Barta's bound for the XXZ model on a polyhedron of 8 triangles and 8 quadrilaterals

For 14 spins 1/2, H = Σ (−SᵢˣSⱼˣ − SᵢʸSⱼʸ − 0.5 SᵢᶻSⱼᶻ) over 28 bonds: the path 1–2–…–13, 1–4, 1–6, 2–7, 2–9, 3–10, 4–6, 4–10, 4–14, 5–12, 6–8, 6–13, 8–10, 8–11, 8–13, 10–14, 12–14. Bound the lowest energy E with total Sᶻ = 0, and the step from E to the lowest energy with Sᶻ = 1.

Bounds are rounded outwards (lower ones down, upper ones up) unless marked “about”, and the stars' minima are rounded down. Errors and the step's range come from the printed bounds.

Every exchange element is −1/2, though the graph has odd loops, so E ≥ min Hψ/ψ for any ψ > 0 on the 3432 configurations with 7 spins down. If a counts antiparallel bonds, ψ = 1 has Hψ/ψ = −3.5 − 0.25a. As a is at most 21 and averages 28×2×7×7/(14×13) = 196/13, −8.75 ≤ E ≤ −7.269.

Take ψ = tᵃ with t = 1.06. Exchanging an antiparallel bond's spins adds −½t^(the change in a) to the diagonal energy. The worst configuration at each a:
a | configurations | down spins of the worst | Hψ/ψ
21 | 16 | {1,2,4,6,8,10,12} | 1.75 − ½(6t⁻¹ + 11t⁻³ + 4t⁻⁵) ≥ −7.193
20 | 60 | {1,3,5,7,8,10,12} | 1.5 − ½(12t⁻¹ + 2t⁻² + 6t⁻³) ≥ −7.570
19 | 96 | {1,3,4,6,8,9,12} | 1.25 − ½(3t + 1 + 9t⁻¹ + t⁻² + 3t⁻³ + 2t⁻⁵) ≥ −7.537
18 | 296 | {2,4,5,6,8,10,11} | 1 − ½(2t³ + 4t + 8t⁻¹ + 4t⁻⁵) ≥ −7.580
17 | 560 | {3…7,9,11} | 0.75 − ½(3t³ + 2t + 2 + 5t⁻¹ + 5t⁻³) ≥ −7.555
16 | 504 | {3,4,5,6,8,9,11} | 0.5 − ½(2t³ + 9t + 2t⁻² + 3t⁻³) ≥ −7.611
15 | 480 | {1,3,4,5,6,9,11} | 0.25 − ½(t⁵ + 3t³ + 2t² + t + 5t⁻¹ + 3t⁻³) ≥ −7.478
14 | 536 | {3…8,11} | −½(6t³ + 4t + 2 + 2t⁻¹) ≥ −7.637
13 | 448 | {3…8,10} | −0.25 − ½(t⁵ + 6t³ + 6t) ≥ −7.673
12 | 252 | {1,4…8,11} | −0.5 − ½(t⁵ + 6t³ + 2t² + 3t) ≥ −7.456
11 | 96 | {1…6,12} | −0.75 − ½(2t⁶ + t⁵ + 2t³ + 4t + 2t⁻¹) ≥ −7.093
10 | 80 | {1…6,13} | −1 − ½(2t⁶ + 2t⁵ + 4t³ + 2t) ≥ −7.199
8 | 8 | {1…7} | −1.5 − ½(2t⁶ + 6t⁵) ≥ −6.934
So E ≥ −7.673. Raising t worsens the row a = 13, and lowering it a = 18. Numerically, those values of a hold 9.2% and 12% of the true state's weight.

For comparison, a star of d bonds with Sᶻ = m has its lowest level at −Δ/4 − ½√((d+1)²/4 + (Δ² − 1)m²) if |m| ≤ (d − 1)/2, where Δ = −0.5 is the zz coupling. Its polarized states, at Δd/4, lie higher. H is half the sum of the stars of 3, 4 and 6 bonds around every site, with the minima 0.125 − 4/4, 0.125 − ½√(2.5² − 0.75×0.5²) and 0.125 − ½√(3.5² − 0.75×0.5²), so E ≥ ½(−8×0.875 − 2×1.107 − 4×1.612) = −7.831.

The eigenvector certifies −7.36124 ≤ E ≤ −7.36123. Barta's and Rayleigh's bounds, each optimized, with parameters counted after symmetry and errors relative to that upper end:
  tᵃ (1 parameter): −7.618 (3.5%) and −7.350 (0.15%)
  a factor per bond (3 parameters): −7.599 (3.2%) and −7.3514 (0.13%)
  + pairs at distance 2 (9 parameters): −7.425 (0.87%) and −7.36085 (0.0052%)
  + all pairs (10 parameters): −7.400 (0.53%) and −7.36113 (0.0014%)
Rayleigh's best t is about 1.066, and at its unrounded value Barta's bound is about −7.8.

With 6 spins down, such functions give [−7.33, −7.28407]. So by them alone the step lies between −7.33 + 7.36113 = 0.03113 and −7.28407 + 7.4 = 0.11593. That sector's eigenvector certifies [−7.28420, −7.28419], and the two eigenvectors narrow the difference to [0.07703, 0.07705].